Quantum energy of scalar vibrations on the stacked honeycomb lattice with two types of bond at T = 1/4

The infinite stacked honeycomb lattice has sites A and B in each cell (r₁,r₂,r₃). With a bare letter meaning cell 0, the bonds of type 1 are the translates of A–A(0,0,1), A–B, A–B(−1,0,0) and B–B(0,0,1); those of type 2 are the translates of A–B(0,−1,0). Each site has one displacement u, with mass 1. Bonds have energy ½κ(u − u′)², with κ = 3 on type 1 and 1 on type 2. With ħ and Boltzmann's constant 1, bound W, the excess of the quantum over the classical mean energy per mode.

Bounds are rounded outwards (lower ones down, upper ones up), and the gaps between them come from the printed numbers.

W is the mean of g = T(y coth y − 1), y = 2√x, over the eigenvalues x = ω² of D, the matrix of force constants. As a sum of 2Tx/(x + ν²) over Matsubara frequencies ν, g(x) has derivatives of alternating sign. The largest absolute row sum of D is 26, so x ≤ 26.

Summing the squares in a row of Dᵏ gives the diagonal of D²ᵏ.
D²: 13² + 4×3² + 1² = 206; D⁴: 206² + 4×78² + 26² + 4×18² + 4×9² + 2×6² + 4×3² = 69176; D⁶: 3640² + 2×1773² + 2×1770² + 4×702² + 598² + 4×351² + 2×234² + 4×117² + 8×81² + 14×27² + 3×18² + 2×9² + 2×3² = 28852196.

For k = 0, 1, …, the moments mₖ = ⟨xᵏ⟩ begin 1, 13, 206, 3640, 69176, 1385488, 28852196, 618792460. The means of (26 − x)xᵏ begin 13, 132, 1716, 25464, 413088, 7170492.

A Gauss, Radau or Lobatto rule replaces the spectrum by a few weighted nodes with the same moments up to order K, fixing none, one or both ends of x's range as nodes. The others are the roots of a polynomial that is orthogonal under the weight which vanishes at those ends. The rule integrates a Hermite interpolant of g, whose remainder has one sign, so rules with a node at 0 give lower bounds and the others upper bounds.
K = 1: Lobatto gives (1/2) g(0) + (1/2) g(26), so W ≥ 1.149.
   Gauss gives g(13), so W ≤ 1.553.
K = 2: Radau gives (37/206) g(0) + (169/206) g(206/13), so W ≥ 1.427.
   Radau gives (169/206) g(132/13) + (37/206) g(26) ≈ 1.10200 + 0.41302, so W ≤ 1.516.
K = 3: Lobatto gives (37/338) g(0) + (132/169) g(13) + (37/338) g(26) ≈ 0 + 1.2128 + 0.2517, so W ≥ 1.464.
   Gauss, from the roots of x² − 26x + 132, gives 0.5000 g(13 − √37) + 0.5000 g(13 + √37) ≈ 0.533 + 0.967, so W ≤ 1.500.
K = 4: Radau, from the roots of 407x² − 12454x + 83388, gives (444/6949) g(0) + 0.5904 g(9.896) + 0.3457 g(20.70) ≈ 0 + 0.781 + 0.700, so W ≥ 1.481.
   Radau, from the roots of 407x² − 8710x + 34716, gives 0.3457 g(5.297) + 0.59040 g(16.104) + (444/6949) g(26) ≈ 0.3115 + 1.0370 + 0.1469, so W ≤ 1.496.
K = 5: Lobatto, from the roots of 11x² − 286x + 1596, gives (6/133) g(0) + 0.4549 g(8.110) + 0.4549 g(17.89) + (6/133) g(26) ≈ 0 + 0.5340 + 0.8483 + 0.1037, so W ≥ 1.4860.
   Gauss, from the roots of 37x³ − 1443x² + 15662x − 41028, gives 0.22102 g(3.8511) + 0.5579593 g(13) + 0.22102 g(22.149) ≈ 0.161781 + 0.866387 + 0.464835, so W ≤ 1.4931.
K = 6: Radau, from the roots of 54704x³ − 2374301x² + 30525794x − 110004756, gives 0.028661 g(0) + 0.30073 g(6.0648) + 0.49842 g(14.551) + 0.17219 g(22.787) ≈ 0 + 0.2952 + 0.8260 + 0.3679, so W ≥ 1.4891.
   Radau, from the roots of 54704x³ − 1892611x² + 18001854x − 40115916, gives 0.17219 g(3.2129) + 0.4984 g(11.45) + 0.300727 g(19.9352) + 0.028661 g(26) ≈ 0.11151 + 0.71864 + 0.59617 + 0.06591, so W ≤ 1.4923.

Gaps are relative to the last row's midpoint, W ≈ 1.49, and some odd K are skipped.
K | W ≥ | W ≤ | gap/W
6 | 1.4891 | 1.4923 | 0.21%
7 | 1.4901 | 1.4918 | 0.11%
8 | 1.49073 | 1.49153 | 0.054%
10 | 1.49112 | 1.49134 | 0.015%
12 | 1.491217 | 1.491278 | 0.0041%
14 | 1.491243 | 1.491262 | 0.0013%
16 | 1.4912512 | 1.4912562 | 0.00034%
These rules and 16 exact moments took 0.1 s. The Wigner–Kirkwood series begins 13/3 − 824/45 + 3328/27 − 4427264/4725 ≈ −827.7, with growing terms. At K = 8, knowing only x ≤ 52 gives W ≤ 1.49166, and having no ceiling W ≤ 1.49174, which multiply the gap by 1.2 and 1.3.

Taking diagonal elements on A alone, with moments 1, 13, 206, 3640, 69176, 1385488, …, bounds its kinetic energy per coordinate: 0.8706256 ≤ ⟨p²/2m⟩ ≤ 0.8706281, where classically it is 1/8.